A strict-correlation bound on the ground state of six electrons hopping on 11 sites of a triangular lattice

A finite lattice model has six spin-polarized electrons, at most one per site. Along two unit vectors at 60°, the sites are A (0,0), B (1,0), C (0,1), D (1,1), E (2,1), F (3,1), G (1,2), H (2,2), J (0,3), K (1,3), L (1,4):

  A B
   C D E F
      G H
     J K
        L

The Coulomb pair energy 100/r is rounded to w = 100, 58, 50, 38, 33, 29, 28, 25, 22 at squared distances r² = 1, 3, 4, 7, 9, 12, 13, 16, 21. An attraction −w to each of E, G and H (−140 on the site itself) gives the rounded site energies v = A −105, B −146, C −146, D −258, E −340, F −258, G −340, H −340, J −208, K −258, L −146. With n_i counting the particles on site i, the Hamiltonian is Ĥ = T + Σ v_i n_i + W, where W is the total repulsion and T hops with amplitude −t = −50 along the bonds AB, AC, BC, BD, CD, DE, DG, EF, EG, EH, FH, GH, GJ, GK, HK, JK, KL. E₀ is its lowest eigenvalue.

Bounds are rounded outwards (lower ones down, upper ones up). Gaps come from the printed numbers.

The pair energies are
    B   C   D   E   F   G   H   J   K   L
A 100 100  58  38  28  38  29  33  28  22
B     100 100  58  38  50  38  38  33  25
C         100  50  33  58  38  50  38  28
D             100  50 100  58  58  50  33
E                 100 100 100  50  58  38
F                      58 100  38  50  38
G                         100 100 100  50
H                              58 100  58
J                                 100  58
K                                     100

Upper bounds. Without hopping, the best configuration (list of occupied sites) is AEFGHL, with repulsion 897 and site energy −1529, so E₀ ≤ −632. A trial vector from diagonalizing 462 states gives E₀ ≤ −935.45, with ⟨n⟩ = A 0.42, B 0.30, C 0.28, D 0.50, E 0.52, F 0.85, G 0.46, H 0.86, J 0.66, K 0.37, L 0.79 (rounding makes them total 6.01). Gaps are relative to the 303.45 that hopping gains.

Lower bounds. For any potential u, Ĥ = (T + Σ (v_i + u_i) n_i) + (W − Σ u_i n_i). The first part describes free fermions, and is at least the sum of its lowest filled levels, which are rounded down here. The second is classical, and is at least its minimum over the 462 configurations.
1. Take u = 0. The filled levels sum to −491.20 − 346.88 − 339.37 − 273.48 − 242.60 − 223.06 = −1916.59. The classical minimum is 701, at ABFHJL. So E₀ ≥ −1215.59 (gap 92%).
2. Take u = −v, which leaves bare hopping. The filled levels sum to −179.01 − 123.55 − 71.02 − 28.24 − 3.95 + 32.01 = −373.76. The classical minimum is 897 − 1529 = −632, at AEFGHL. So E₀ ≥ −1005.76 (gap 23%).
3. Take the mean field of the trial occupations, Σ_{j≠i} w_ij ⟨n_j⟩, rounded and shifted: u = (0, 72, 82, 133, 176, 73, 204, 144, 82, 184, 18). The filled levels sum to −330.93 − 223.99 − 208.57 − 160.53 − 138.28 − 131.71 = −1194.01. The classical minimum is 924 − 791 = 133, at BCEFGK. So E₀ ≥ −1061.01 (gap 41%).
4. Maximize over u, which is Kohn–Sham theory with the strictly correlated functional, and round: u = (0, 70, 73, 151, 197, 124, 210, 205, 108, 165, 45). The filled levels sum to −303.10 − 214.71 − 187.18 − 142.93 − 108.94 − 89.69 = −1046.55. The classical minimum is 791 − 706 = 85, at ADEHJL (tied with 10 others). So E₀ ≥ −961.55 (gap 8.6%).

Before u is rounded, mixtures of the free ground states and of the classical minima share one density, A 0.47, B 0.28, C 0.27, D 0.50, E 0.51, F 0.81, G 0.49, H 0.76, J 0.69, K 0.42, L 0.79 (uncertified; rounding makes them total 5.99). The determinant of the filled levels is itself a trial state, with energy at most −930.0. The gap of 26.10 has two sources: the trial vector lies 3.94 above step 4's sum of levels and 22.16 above its classical minimum. Eight of the vector's likeliest configurations are
configuration | repulsion W | Σu | W − Σu above its minimum | probability
ADFHJL | 719 | 633 | 1 | 0.059
BEFHJL | 835 | 749 | 1 | 0.042
CEFHJL | 837 | 752 | 0 | 0.040
AEFHJL | 788 | 679 | 24 | 0.039
ADFGHL | 820 | 735 | 0 | 0.035
BDFHJL | 788 | 703 | 0 | 0.035
CDFHJL | 798 | 706 | 7 | 0.031
AEFGHL | 897 | 781 | 31 | 0.022

Changing the hopping, with u optimized anew and each gap relative to that hopping's gain:
t | E₀ ≥, with u = 0 | E₀ ≥, best u | E₀ ≤ | gap
2 | −1093.3 | −634.84 | −634.05 | 39%
5 | −1094.4 | −647.80 | −642.94 | 44%
20 | −1113.6 | −746.10 | −727.02 | 20%
50 | −1215.6 | −961.55 | −935.45 | 8.6%
200 | −2221.1 | −2073.01 | −2040.86 | 2.3%